First hole band in a continuum model of MoSe₂/WS₂ at 2°

Take a moiré period of 6.2 nm and a mass of 0.6 mₑ, rounded so that a wave p = (h, j), in reciprocal vectors 60° apart, costs 87|p|² = 87(h² + hj + j²) meV. Summing over g = (1, 0), (−1, 1), (0, −1), and with illustrative couplings, one valley's holes see −42 Σ cos(g·r + 140°). K is (1/3, 1/3). With bands E₁(k) ≤ E₂(k) ≤ …, bound the first one's width W and the gap Δ = min E₂ − max E₁.

Bounds not marked as approximate are rounded outwards (lower ones down, upper ones up), scaled squared distances up and margins down. Percentages and bounds on W and Δ come from the printed numbers.

The potential is at least −118.5, so H ≥ 87|p|² − 118.5. Using that on the waves beyond a cutoff, in the Schur complement, gives a lower matrix to set against Ritz's. At Γ and ±K, combine each wave with its turns by 120°, which takes (1, 0) to (−1, 1), and by 240°, weighted by 1, ωᵐ and ω²ᵐ, with ω = exp(2πi/3). H conserves this rotation index m, and the waves with |p|² ≤ 1/3 give these small matrices:

k | m | diagonal entry | lowest level ≤ | with more waves
Γ | 0 | 0 | 0 | [−32.57, −32.56]
Γ | 1 | – | – | [58.05, 58.06]
Γ | 2 | – | – | [58.05, 58.06]
K | 0 | 29 − 42 cos 140° ≈ 61.174 | 61.18 | [39.96, 39.97]
K | 1 | 29 − 42 cos 260° ≈ 36.293 | 36.30 | [28.74, 28.75]
K | 2 | 29 − 42 cos 20° ≈ −10.467 | −10.46 | [−28.05, −28.04]

Time reversal gives −K the levels of K, with m = 1 and 2 exchanged. In the whole zone |k| ≤ 1/√3, and one lower matrix serves for all levels below 60 if the omitted waves lie higher:

waves | omitted waves at least | upper − lower for E₁ and E₂ at the corners
13 | 87(√4 − 1/√3)² − 118.5 ≈ 58 | no bound
19 | 87(√7 − 1/√3)² − 118.5 ≈ 254 | up to about 0.37
37 | 87(√12 − 1/√3)² − 118.5 ≈ 607 | up to about 0.0011

The symmetry k → −k, the rotations and a mirror with complex conjugation leave 1/12 of the zone, a triangle with corners Γ = (0, 0), M = (1/2, 0) and K = (1/3, 1/3). Cut it into cells, and let μ ≤ E₁ be the lower matrix's least eigenvalue. For any point c, μ − 87|k − c|² is concave in k, so its least value at the corners bounds the whole cell. With rounded entries, four triangles give E₁ ≥ −33.25:

corners | μ there | c | 87 × squared distance to c | least difference
Γ, (1/4, 0), (1/12, 1/12) | −32.57, −30.73, −31.89 | (0.08, 0) | 0.56, 2.52, 0.63 | −33.25
(1/12, 1/12), (1/4, 0), (1/6, 1/6) | −31.89, −30.73, −30.23 | (0.11, 0.07) | 0.05, 1.28, 1.57 | −32.01
(1/6, 1/6), M, K | −30.23, −28.60, −28.05 | (0.3, 0.15) | 1.38, 2.83, 3.56 | −31.61
(1/4, 0), M, (1/6, 1/6) | −30.73, −28.60, −30.23 | (0.3, 0.06) | 0.80, 2.75, 1.30 | −31.53

From above, freeze each cell's lowest state at its centre. Its energy is convex in k, so the corners prove E₁ ≤ −25.18, as the worst cell keeps the better bound that the same test gave on a larger cell, from which it was cut:

corners | frozen state's energy there | bound kept from a larger cell
Γ, (1/4, 0), (1/6, 1/6) | −30.77, −30.11, −29.09 | –
(1/6, 1/6), (1/3, 1/12), K | −28.53, −28.42, −24.67 | −25.18 on (1/6, 1/6), M, K
(1/4, 0), M, (1/6, 1/6) | −29.89, −25.22, −29.01 | –
(1/3, 1/12), M, K | −28.09, −27.26, −25.24 | –

E₂ is bounded from below like E₁, after adding to the lower matrix a large multiple of the projector on the centre's lowest state, which has rank one. Conversely, E₁ ≤ −32.5684 at Γ, E₁ ≥ −28.0452 at K and E₂ ≤ 27.0951 at M, so Δ ≤ 55.1403 and W ≥ 4.5232. The slack is the distance to that, as a share of it. Now bisect the worst cell repeatedly, each half keeping its parent's bound if that is better. Here the corner values and distances aren't rounded.

triangles, at most | min E₁ ≥ | max E₁ ≤ | min E₂ ≥ | W ≤ | slack | time
4 | −33.17 | −25.18 | 24.91 | 7.99 | 77% | 0.1 s
16 | −32.57 | −27.70 | 27.03 | 4.87 | 7.7% | 0.5 s
64 | −32.5686 | −28.0432 | 27.0940 | 4.5254 | 0.049% | 1.4 s

So 4.5232 ≤ W ≤ 4.5254 and 55.1372 ≤ Δ ≤ 55.1403 meV. The band is isolated, with Δ/W ≥ 12, and has m = 0, 2 and 1 at Γ, K and −K.

As the amplitude varies from its 42 meV, these are the lowest state's m and the least margin by which it lies below the next:

amplitude | Γ | K | −K
2 | 0, by 85 | 2, by 2.2 | 1, by 2.2
6 | 0, by 81 | 2, by 7.0 | 1, by 7.0
20 | 0, by 78 | 2, by 25 | 1, by 25
60 | 0, by 102 | 2, by 81 | 1, by 81